H beside a point charge of −2 at a separation of 5: a lower bound from the local energy, built term by term

An electron moves around two fixed point charges on the z axis: A, of charge 1, at z = −2.5, and B, of charge −2, at z = 2.5. Its distances are a from A and b from B. E is the ground-state energy. In atomic units, without the constant Coulomb energy between A and B,
  H = −∇²/2 + V, with V = 2/b − 1/a.
A large variational calculation gives E ≈ −0.113262 (computed), and the continuum starts at 0. The task is to prove a lower bound without a basis set.

Use the prolate spheroidal coordinates λ = (a + b)/5 and μ = (a − b)/5, and let p = λ² − μ², so that λ ≥ 1, −1 ≤ μ ≤ 1 and V = 2λ/(5p) + 6μ/(5p). The lowest state is unique and has no nodes, so it is a function of λ and μ. With Δ = ∇²,
  |∇λ|² = 4(λ² − 1)/(25p), |∇μ|² = 4(1 − μ²)/(25p), ∇λ·∇μ = 0, Δλ = 8λ/(25p), Δμ = −8μ/(25p).

The local energy of φ = exp(−S) is
  W = Hφ/φ = V + ΔS/2 − |∇S|²/2.
For any state ψ of this form, integration by parts gives ⟨ψ|H − W|ψ⟩ = ∫|∇ψ − ψ∇φ/φ|²/2 ≥ 0, so E ≥ inf W (Barta's inequality). Here S must be finite inside the region. It may have cusps, but no kink across a surface, which would add a delta function to W. W is concave in the coefficients of S, so optimizing them is a convex problem with one constraint for each configuration, and only a few constraints are active. Adding a multiple of f to S changes W at the rate Δf/2 − ∇S·∇f. It can raise the best bound by at most its coefficient times the sum of these rates, weighted by the active constraints' Lagrange multipliers. Limits are for ε → 0⁺. Where W diverges, the constraint is that its leading coefficient is not negative, and the rates are those of that coefficient. The rates use the printed coefficients. Multipliers and optimized values are only computed. The multipliers add up to 1, apart from those where W diverges, and negligible ones are left out. “Proved” means that W ≥ the bound, with its denominators cleared, was verified rigorously for all configurations by Bernstein subdivision. Proved bounds are rounded down, and the gaps and their percentages come from the bounds and E as printed.

Start with S = αλ + βμ, for which
  W = −2α²(λ² − 1)/(25p) − 2β²(1 − μ²)/(25p) + 2(2α + 5)λ/(25p) + 2(15 − 2β)μ/(25p).
With β = 3 and α = 2.02, E ≥ −0.33 is proved, which leaves a gap of 0.22 to the computed E.
At the optimum, the active constraints are:
  (1) λ = 1/ε + 1, μ = 1 (far away, on the axis, on the side of B): W → −2α²/25, multiplier 0.64
  (2) λ = 1, μ = −0.85 (between A and B, 0.38 from A): W = −2β²/25 + 64α/111 + 272β/555 − 248/111, multiplier 0.36
Constraint (2) lies on λ = 1, where
  W = −2β²/25 + 2(2α + 5)/(25(1 − μ²)) + 2(15 − 2β)μ/(25(1 − μ²)).

Each new term comes from a scan of simple ones, with constants sized from the variational wave function. Every candidate in turn is added, with all the coefficients roughly optimized, and one is picked by how much of the gap it closes, with a penalty for a long Δf. The other candidates shown are sampled afterwards, favouring those that gain, but leaving out any that beat it or nearly tie. Pairs of the candidates shown are tried too, though some may be skipped. A pair is kept only if it looks clearly better than those tried that include the term picked and have no tiny coefficient. The search also tries dropping a term that it added earlier, or changing any constant in it. These tries are reported only when they are adopted.

Round 1. About 40 candidates are tried for a term γf, including these:
  f = ln(2 + λ), Δf = (8λ/(2 + λ) − 4(λ² − 1)/(2 + λ)²)/(25p).
  f = μ/(2 + λ), Δf = (−8μ/(2 + λ) − 8λμ/(2 + λ)² + 8μ(λ² − 1)/(2 + λ)³)/(25p).
  f = μ²/(0.5 + λ), Δf = (8(1 − 3μ²)/(0.5 + λ) − 8λμ²/(0.5 + λ)² + 8μ²(λ² − 1)/(0.5 + λ)³)/(25p).
  f = μ⁴/λ², Δf = 24(2μ²/λ² − μ⁴/λ⁴ − 3μ⁴/λ²)/(25p).
  f = ln(2 + λ² − μ²), Δf = (16(λ² − μ² − λ⁴ + μ⁴)/(2 + λ² − μ²)² − 8(2 − 3λ² − 3μ²)/(2 + λ² − μ²))/(25p).
  f = λμ, Δf = 0.
  f = ln(λ² + μ²), Δf = 8(2 + λ² + μ²)/(25(λ² + μ²)²).
With all the coefficients optimized again:
  f | rates at (1), (2) | weighted sum | best γ | bound
  ln(2 + λ) | 0, 0.19 | 0.068 | 3.8 | −0.130
  μ/(2 + λ) | 0, 0.058 | 0.021 | 8.7 | −0.181
  μ²/(0.5 + λ) | 0, −0.090 | −0.032 | −2.5 | −0.280
  μ⁴/λ² | 0, 0.067 | 0.024 | no gain (meaning under about 1% of what is left to gain)
  ln(2 + λ² − μ²) | 0, 0.40 | 0.14 | 0.89 | −0.213
  λμ | −0.32, −0.48 | −0.38 | no gain
  ln(λ² + μ²) | 0, 0.67 | 0.24 | 0.63 | −0.188
Keep ln(2 + λ), so that S = αλ + βμ + γ ln(2 + λ).
With γ = 3.9, β = 2.7 and α = 1.07, E ≥ −0.1306 is proved, which leaves a gap of 0.017.
At the optimum, the active constraints are:
  (1) λ = 1.47, μ = −0.83 (1.6 from A): multiplier 0.82
  (2) λ = 1, μ = −0.83 (between A and B, 0.43 from A): multiplier 0.18

Round 2. About 30 candidates are tried for a term δf, including these:
  f = 1/λ², Δf = 8(1/λ² − 3/λ⁴)/(25p).
  f = μ⁴/λ².
  f = ln(1.5 − μ), Δf = (8μ/(1.5 − μ) − 4(1 − μ²)/(1.5 − μ)²)/(25p).
  f = μ⁶, Δf = 24(5μ⁴ − 7μ⁶)/(25p).
  f = μ²/λ, Δf = 8(1/λ − μ²/λ³ − 3μ²/λ)/(25p).
  f = ln(2 + λ² − μ²).
  f = μ², Δf = 8(1 − 3μ²)/(25p).
The rates are left out, because not all their weighted sums are reliable.
With all the coefficients optimized again:
  f | best δ | bound
  1/λ² | −0.0092 | −0.1295
  μ⁴/λ² | 0.026 | −0.1276
  ln(1.5 − μ) | −3.1 | −0.1140
  μ⁶ | 0.022 | −0.1227
  μ²/λ | 0.067 | −0.1286
  ln(2 + λ² − μ²) | −0.17 | −0.1254
  μ² | 0.27 | −0.1160
Keep ln(1.5 − μ), so that S = αλ + βμ + γ ln(2 + λ) + δ ln(1.5 − μ).
With δ = −3.126, γ = 3.9, β = 1.4418 and α = 1.009, E ≥ −0.11399 is proved, which leaves a gap of 0.00073.
At the optimum, the active constraints are:
  (1) λ = 1.48, μ = −0.86 (1.6 from A): multiplier 0.76
  (2) λ = 1, μ = −0.86 (between A and B, 0.35 from A): multiplier 0.15
  (3) λ = 1.5, μ = 0 (in the midplane): multiplier 0.09

Round 3. About 30 candidates are tried for a term ηf, including these:
  f = λμ.
  f = μ².
  f = ln(5 + λ − μ), Δf = (8(λ + μ)/(5 + λ − μ) + 4(μ² − λ²)/(5 + λ − μ)²)/(25p).
  f = λ/(0.5 + λ), Δf = 16(2 + λ)/(25(1 + 2λ)³(λ² − μ²)).
The rates are left out, because not all their weighted sums are reliable.
With all the coefficients optimized again:
  f | best η | bound
  λμ | no gain
  μ² | 0.012 | −0.11386
  ln(5 + λ − μ) | no gain
  λ/(0.5 + λ) | 0.27 | −0.11342
Keep λ/(0.5 + λ), so that S = αλ + βμ + γ ln(2 + λ) + δ ln(1.5 − μ) + ηλ/(0.5 + λ).
With η = 0.27, δ = −3.127, γ = 3.326, β = 1.4405 and α = 1.1415, E ≥ −0.113423 is proved, which leaves a gap of 0.00016.
At the optimum, the active constraints are:
  (1) λ = 1.12, μ = −0.86 (0.65 from A): multiplier 0.49
  (2) λ = 1.75, μ = −0.86 (2.2 from A): multiplier 0.41
  (3) λ = 1.74, μ = −0.01 (4.3 from A): multiplier 0.09
  (4) λ = 1.1, μ = 0 (in the midplane): multiplier 0.01

Round 4. About 25 candidates are tried for a term ζf, including these:
  f = ln(5 + λ − μ).
  f = 1/(1.2 + μ), Δf = (8μ/(1.2 + μ)² + 8(1 − μ²)/(1.2 + μ)³)/(25p).
  f = 1/(1.5 + μ), Δf = (8μ/(1.5 + μ)² + 8(1 − μ²)/(1.5 + μ)³)/(25p).
  f = μ³, Δf = 24(μ − 2μ³)/(25p).
With all the coefficients optimized again:
  f | rates at (1), (2), (3), (4) | weighted sum | best ζ | bound
  ln(5 + λ − μ) | 0.0164, −0.0252, 0.00661, 0.0878 | −0.00082 | no gain
  1/(1.2 + μ) | 1.7, 0.37, 0.16, 0.40 | 1.0 | 0.000062 | −0.113369
  1/(1.5 + μ) | 0.20, 0.045, 0.099, 0.25 | 0.13 | 0.00070 | −0.113341
  μ³ | −0.11, −0.025, −0.0016, 0 | −0.064 | −0.0021 | −0.113317
Keep μ³, so that S = αλ + βμ + γ ln(2 + λ) + δ ln(1.5 − μ) + ηλ/(0.5 + λ) + ζμ³.
With ζ = −0.00205, η = 0.27, δ = −3.091, γ = 3.326, β = 1.46039 and α = 1.1411, E ≥ −0.113319 is proved, which leaves a gap of 0.000057.

In all, S = 1.1411λ + 1.46039μ + 3.326 ln(2 + λ) − 3.091 ln(1.5 − μ) + 0.27λ/(0.5 + λ) − 0.00205μ³
gives E ≥ −0.113319. The gap is 0.026% of the first one, and 0.050% of the binding energy. Optimized, all the terms give −0.113317, and leaving out one that was added earlier would give:
  without ln(2 + λ): −0.145
  without ln(1.5 − μ): −0.1179
  without λ/(0.5 + λ): −0.11385